A sum of squares for free fermions on an infinite chain of corner-sharing squares

The c are fermion operators, and n = c†c. The number of particles is free. H is the sum of h over all shifts of the site numbers by multiples of 3. Enclose the ground-state energy per cell, e₀, for
  (a) h = −2n₁ + n₂ + n₃ − (3c†₁c₂ + 3c†₁c₃ + 2c†₂c₄ + 2c†₃c₄ + h.c.)
  (b) h = −n₁ − n₂ − n₃ − (3c†₁c₂ + 3c†₁c₃ + c†₂c₄ + c†₃c₄ + h.c.)

Bounds are rounded outwards (lower ones down, upper ones up). Percentages come from the rounded numbers as printed.

(a) The aim is to write the energy as a constant plus squares A†A, whose means cannot be negative. H is unchanged by complex conjugation and shifts. Average the ground state over the group that these generate, and write ≃ between operators that then have equal means. Then h ≃ −2n₁ + n₂ + n₃ − 6c†₁c₂ − 6c†₁c₃ − 4c†₂c₄ − 4c†₃c₄. Take
  A₁ = c₂ − c₃
    A₁†A₁ = n₂ + n₃ − (c†₂c₃ + h.c.) ≃ n₂ + n₃ − 2c†₂c₃
  A₂ = 6c₁ − 8c₂ − 8c₃ + 5c₄ − c₅ − c₆
    A₂†A₂ = 36n₁ + 64n₂ + 64n₃ + 25n₄ + n₅ + n₆ − (48c†₁c₂ + 48c†₁c₃ − 30c†₁c₄ + 6c†₁c₅ + 6c†₁c₆ − 64c†₂c₃ + 40c†₂c₄ − 8c†₂c₅ − 8c†₂c₆ + 40c†₃c₄ − 8c†₃c₅ − 8c†₃c₆ + 5c†₄c₅ + 5c†₄c₆ − c†₅c₆ + h.c.) ≃ 61n₁ + 65n₂ + 65n₃ − 106c†₁c₂ − 106c†₁c₃ + 60c†₁c₄ − 12c†₁c₅ − 12c†₁c₆ + 130c†₂c₃ − 80c†₂c₄ + 16c†₂c₅ + 16c†₂c₆ − 80c†₃c₄ + 16c†₃c₅ + 16c†₃c₆
  A₃ = 8c†₁ + 5c†₂ + 5c†₃ + 5c†₄
    A₃†A₃ = 139 − 64n₁ − 25n₂ − 25n₃ − 25n₄ − (40c†₁c₂ + 40c†₁c₃ + 40c†₁c₄ + 25c†₂c₃ + 25c†₂c₄ + 25c†₃c₄ + h.c.) ≃ 139 − 89n₁ − 25n₂ − 25n₃ − 80c†₁c₂ − 80c†₁c₃ − 80c†₁c₄ − 50c†₂c₃ − 50c†₂c₄ − 50c†₃c₄
  A₄ = 2c†₁ − 3c†₂ − 3c†₃ − 10c†₄ − 6c†₅ − 6c†₆
    A₄†A₄ = 194 − 4n₁ − 9n₂ − 9n₃ − 100n₄ − 36n₅ − 36n₆ + (6c†₁c₂ + 6c†₁c₃ + 20c†₁c₄ + 12c†₁c₅ + 12c†₁c₆ − 9c†₂c₃ − 30c†₂c₄ − 18c†₂c₅ − 18c†₂c₆ − 30c†₃c₄ − 18c†₃c₅ − 18c†₃c₆ − 60c†₄c₅ − 60c†₄c₆ − 36c†₅c₆ + h.c.) ≃ 194 − 104n₁ − 45n₂ − 45n₃ − 108c†₁c₂ − 108c†₁c₃ + 40c†₁c₄ + 24c†₁c₅ + 24c†₁c₆ − 90c†₂c₃ − 60c†₂c₄ − 36c†₂c₅ − 36c†₂c₆ − 60c†₃c₄ − 36c†₃c₅ − 36c†₃c₆
Let W = 35A₁†A₁ + 2A₂†A₂ + 2A₃†A₃ + A₄†A₄, and compare it with the energy term by term:
operator | coefficient in W | in 80h
c†₁c₂ | 2·(−106) + 2·(−80) − 108 = −480 | −480
c†₁c₃ | 2·(−106) + 2·(−80) − 108 = −480 | −480
c†₂c₄ | 2·(−80) + 2·(−50) − 60 = −320 | −320
c†₃c₄ | 2·(−80) + 2·(−50) − 60 = −320 | −320
n₁ | 2·61 + 2·(−89) − 104 = −160 | −160
n₂ | 35 + 2·65 + 2·(−25) − 45 = 70 | 80
n₃ | 35 + 2·65 + 2·(−25) − 45 = 70 | 80
c†₂c₃ | 35·(−2) + 2·130 + 2·(−50) − 90 = 0 | 0
c†₁c₄ | 2·60 + 2·(−80) + 40 = 0 | 0
c†₁c₅ | 2·(−12) + 24 = 0 | 0
c†₁c₆ | 2·(−12) + 24 = 0 | 0
c†₂c₅ | 2·16 − 36 = −4 | 0
c†₂c₆ | 2·16 − 36 = −4 | 0
c†₃c₅ | 2·16 − 36 = −4 | 0
c†₃c₆ | 2·16 − 36 = −4 | 0
1 | 2·139 + 194 = 472 | 0
So 80h ≃ W − 472 + 10n₂ + 10n₃ + 4c†₂c₅ + 4c†₂c₆ + 4c†₃c₅ + 4c†₃c₆. As ⟨W⟩ ≥ 0 and products of n's have means in [0, 1] and the other terms in [−½, ½], e₀ ≥ (−472 − 2 − 2 − 2 − 2)/80 = −6.

For an upper bound, take the state (unnormalized; a ket lists its sites' occupations, and its own creation operators stand in the order of those sites), repeated every three sites:
  2|100⟩ + |010⟩ + |001⟩ on sites 1, 2 and 3, with ⟨c†₁c₂⟩ = ⟨c†₁c₃⟩ = 1/3, ⟨n₁⟩ = 2/3, ⟨n₂⟩ = ⟨n₃⟩ = 1/6
The blocks are created one after another. Between two of them, hopping has mean 0, and densities are independent. This gives −12·(1/3) = −4 from the hopping and −2·(2/3) + 2·(1/6) = −1 from the site terms. So ⟨h⟩ = −5.

Hence −6 ≤ e₀ ≤ −5, a gap of 25% of the energy that the trial state gains by hopping (4). A ring of 12 sites gives −5.480 (uncertified).

(b) Average as before. Then h ≃ −n₁ − n₂ − n₃ − 6c†₁c₂ − 6c†₁c₃ − 2c†₂c₄ − 2c†₃c₄. Take
  A₁ = 2c₂ + 2c₃ − 7c₄ + 5c₅ + 5c₆
    A₁†A₁ = 4n₂ + 4n₃ + 49n₄ + 25n₅ + 25n₆ + (4c†₂c₃ − 14c†₂c₄ + 10c†₂c₅ + 10c†₂c₆ − 14c†₃c₄ + 10c†₃c₅ + 10c†₃c₆ − 35c†₄c₅ − 35c†₄c₆ + 25c†₅c₆ + h.c.) ≃ 49n₁ + 29n₂ + 29n₃ − 70c†₁c₂ − 70c†₁c₃ + 58c†₂c₃ − 28c†₂c₄ + 20c†₂c₅ + 20c†₂c₆ − 28c†₃c₄ + 20c†₃c₅ + 20c†₃c₆
  A₂ = c†₂ − c†₃
    A₂†A₂ = 2 − n₂ − n₃ + (c†₂c₃ + h.c.) ≃ 2 − n₂ − n₃ + 2c†₂c₃
  A₃ = c†₁ + c†₂ + c†₃
    A₃†A₃ = 3 − n₁ − n₂ − n₃ − (c†₁c₂ + c†₁c₃ + c†₂c₃ + h.c.) ≃ 3 − n₁ − n₂ − n₃ − 2c†₁c₂ − 2c†₁c₃ − 2c†₂c₃
  A₄ = 2c†₂ + 2c†₃ + 8c†₄ + 5c†₅ + 5c†₆
    A₄†A₄ = 122 − 4n₂ − 4n₃ − 64n₄ − 25n₅ − 25n₆ − (4c†₂c₃ + 16c†₂c₄ + 10c†₂c₅ + 10c†₂c₆ + 16c†₃c₄ + 10c†₃c₅ + 10c†₃c₆ + 40c†₄c₅ + 40c†₄c₆ + 25c†₅c₆ + h.c.) ≃ 122 − 64n₁ − 29n₂ − 29n₃ − 80c†₁c₂ − 80c†₁c₃ − 58c†₂c₃ − 32c†₂c₄ − 20c†₂c₅ − 20c†₂c₆ − 32c†₃c₄ − 20c†₃c₅ − 20c†₃c₆
Let W = A₁†A₁ + 15A₂†A₂ + 15A₃†A₃ + A₄†A₄:
operator | in W | in 30h
c†₁c₂ | −70 + 15·(−2) − 80 = −180 | −180
c†₁c₃ | −70 + 15·(−2) − 80 = −180 | −180
c†₂c₄ | −28 − 32 = −60 | −60
c†₃c₄ | −28 − 32 = −60 | −60
n₁ | 49 + 15·(−1) − 64 = −30 | −30
n₂ | 29 + 15·(−1) + 15·(−1) − 29 = −30 | −30
n₃ | 29 + 15·(−1) + 15·(−1) − 29 = −30 | −30
c†₂c₃ | 58 + 15·2 + 15·(−2) − 58 = 0 | 0
c†₂c₅ | 20 − 20 = 0 | 0
c†₂c₆ | 20 − 20 = 0 | 0
c†₃c₅ | 20 − 20 = 0 | 0
c†₃c₆ | 20 − 20 = 0 | 0
1 | 15·2 + 15·3 + 122 = 197 | 0
So 30h ≃ W − 197. As ⟨W⟩ ≥ 0, e₀ ≥ −197/30 ≥ −6.5667.

For an upper bound, take the state, repeated every three sites:
  2|110⟩ − 2|101⟩ − 3|011⟩ on sites 1, 2 and 3, with ⟨c†₁c₂⟩ = ⟨c†₁c₃⟩ = 6/17, ⟨n₁⟩ = 8/17, ⟨n₂⟩ = ⟨n₃⟩ = 13/17
This gives −12·(6/17) = −72/17 from the hopping and −8/17 − 2·(13/17) = −2 from the site terms. So ⟨h⟩ = −106/17 ≤ −6.2352.

Hence −6.5667 ≤ e₀ ≤ −6.2352, a gap of 7.8% of the energy that the trial state gains by hopping (4.235). A ring of 12 sites gives −6.357.